A particle in a convex octagon

The vertices are A(1, 0), B(6, 0), C(7, 1), D(7, 6), E(5, 7), F(2, 5), G(0, 2) and H(0, 1). Bound the lowest eigenvalue λ of the continuum −∇² with hard walls.

Bounds are rounded outwards (lower ones down, upper ones up), and mean energies are rounded up. Gaps and errors come from the printed bounds.

Each side has a linear function d that vanishes on it, and a point's distance from it is d/|∇d|.

side | function | length | value at (4, 3) | length/distance
AB | d₁ = y | 5 | 3 | 5/3
BC | d₂ = y + 6 − x | √2 | 5 | 2/5
CD | d₃ = 7 − x | 5 | 3 | 5/3
DE | d₄ = 19 − x − 2y | √5 | 9 | 5/9
EF | d₅ = 2x + 11 − 3y | √13 | 10 | 13/10
FG | d₆ = 3x + 4 − 2y | √13 | 10 | 13/10
GH | d₇ = x | 1 | 4 | 1/4
HA | d₈ = x + y − 1 | √2 | 6 | 1/3

The area is S = 37, the perimeter P = 23.276, and the last column adds up to Q = 7.4722. As 3d₁ + 2d₃ + d₅ = 25, the inradius is R ≤ 25/(3 + 2 + √13) ≤ 2.906. With j = 2.4048255… the first zero of J₀, the classical inequalities for convex regions give:

name | inequality | bound
Hersch | λ ≥ (π/2R)² | 0.2921
Makai | λ ≥ (πP/4S)² | 0.2441
Faber–Krahn | λ ≥ πj²/S | 0.4910
Pólya–Szegő | λ ≤ j²Q/2S | 0.5840
Pólya | λ ≤ (πP/2S)² | 0.9765

Next, |∇ψ|² = (5/56)(∂xψ + 3∂yψ)² + (6/35)(2∂xψ − ∂yψ)² + (1/40)(3∂xψ + ∂yψ)². The longest chords in these directions are (7/3)×(1, 3) (between E and (8/3, 0)), (23/8)×(2, −1) (between C and (5/4, 31/8)) and (7/3)×(3, 1) (between H and (7, 10/3)). On a chord t×v, the squared derivative along v costs at least π²/t², so λ ≥ π²(45/2744 + 384/18515 + 9/1960) ≥ 0.4118.

Barta's bound is the infimum of −∇²φ/φ for a positive φ. With φ = d₁^0.7 d₂^0.4 d₃^0.7 d₄^0.6 d₅^0.7 d₆^0.3 d₇^0.6 d₈^0.4 that ratio is

0.21/d₁² + 0.48/d₂² + 0.21/d₃² + 1.2/d₄² + 2.73/d₅² + 2.73/d₆² + 0.24/d₇² + 0.48/d₈² − 0.56/(d₁d₂) + 1.68/(d₁d₄) + 2.94/(d₁d₅) + 0.84/(d₁d₆) − 0.56/(d₁d₈) − 0.56/(d₂d₃) + 0.48/(d₂d₄) + 2.8/(d₂d₅) + 1.2/(d₂d₆) + 0.48/(d₂d₇) − 0.84/(d₃d₄) + 1.96/(d₃d₅) + 1.26/(d₃d₆) + 0.84/(d₃d₇) + 0.56/(d₃d₈) − 3.36/(d₄d₅) − 0.36/(d₄d₆) + 0.72/(d₄d₇) + 1.44/(d₄d₈) − 5.04/(d₅d₆) − 1.68/(d₅d₇) + 0.56/(d₅d₈) − 1.08/(d₆d₇) − 0.24/(d₆d₈) − 0.48/(d₇d₈).

Exact Bernstein coefficients on 20 triangles show it to be at least 0.404. At (3.4, 3), where d = (3, 5.6, 3.6, 9.6, 8.8, 8.2, 3.4, 5.4), it is 0.4049. This bound is below Faber–Krahn's.

Crouzeix–Raviart elements prove λ₂ ≥ 1.17, so Temple's bound is mean − variance/(1.17 − mean). The trial states are d₁d₂d₃d₄d₅d₆d₇d₈ times a polynomial. The mean energy and variance below belong to the polynomial that is best for Temple, and Rayleigh's upper bound has its own.

degree | terms | mean | variance | Temple | Rayleigh | gap/Rayleigh | time
0 | 1 | 0.62652 | 0.17573 | 0.3031 | 0.62652 | 52% | 6 ms
1 | 3 | 0.6156 | 0.17021 | 0.3085 | 0.5970 | 48% | 7 ms
2 | 6 | 0.5911 | 0.14545 | 0.3398 | 0.5624 | 40% | 9 ms
4 | 15 | 0.5940 | 0.1167 | 0.3913 | 0.5493 | 29% | 20 ms
6 | 28 | 0.5954 | 0.0964 | 0.4276 | 0.5457 | 22% | 40 ms
8 | 45 | 0.5901 | 0.08216 | 0.4484 | 0.54452 | 18% | 60 ms

Lehmann–Goerisch with 1046 quintic finite-element functions gives 0.5435505 ≤ λ ≤ 0.5435512. Measured from the latter, Temple's error at degree 8 is about 98 times Rayleigh's. At F, with 157.4°, ψ grows as r^1.14, but these polynomials as r².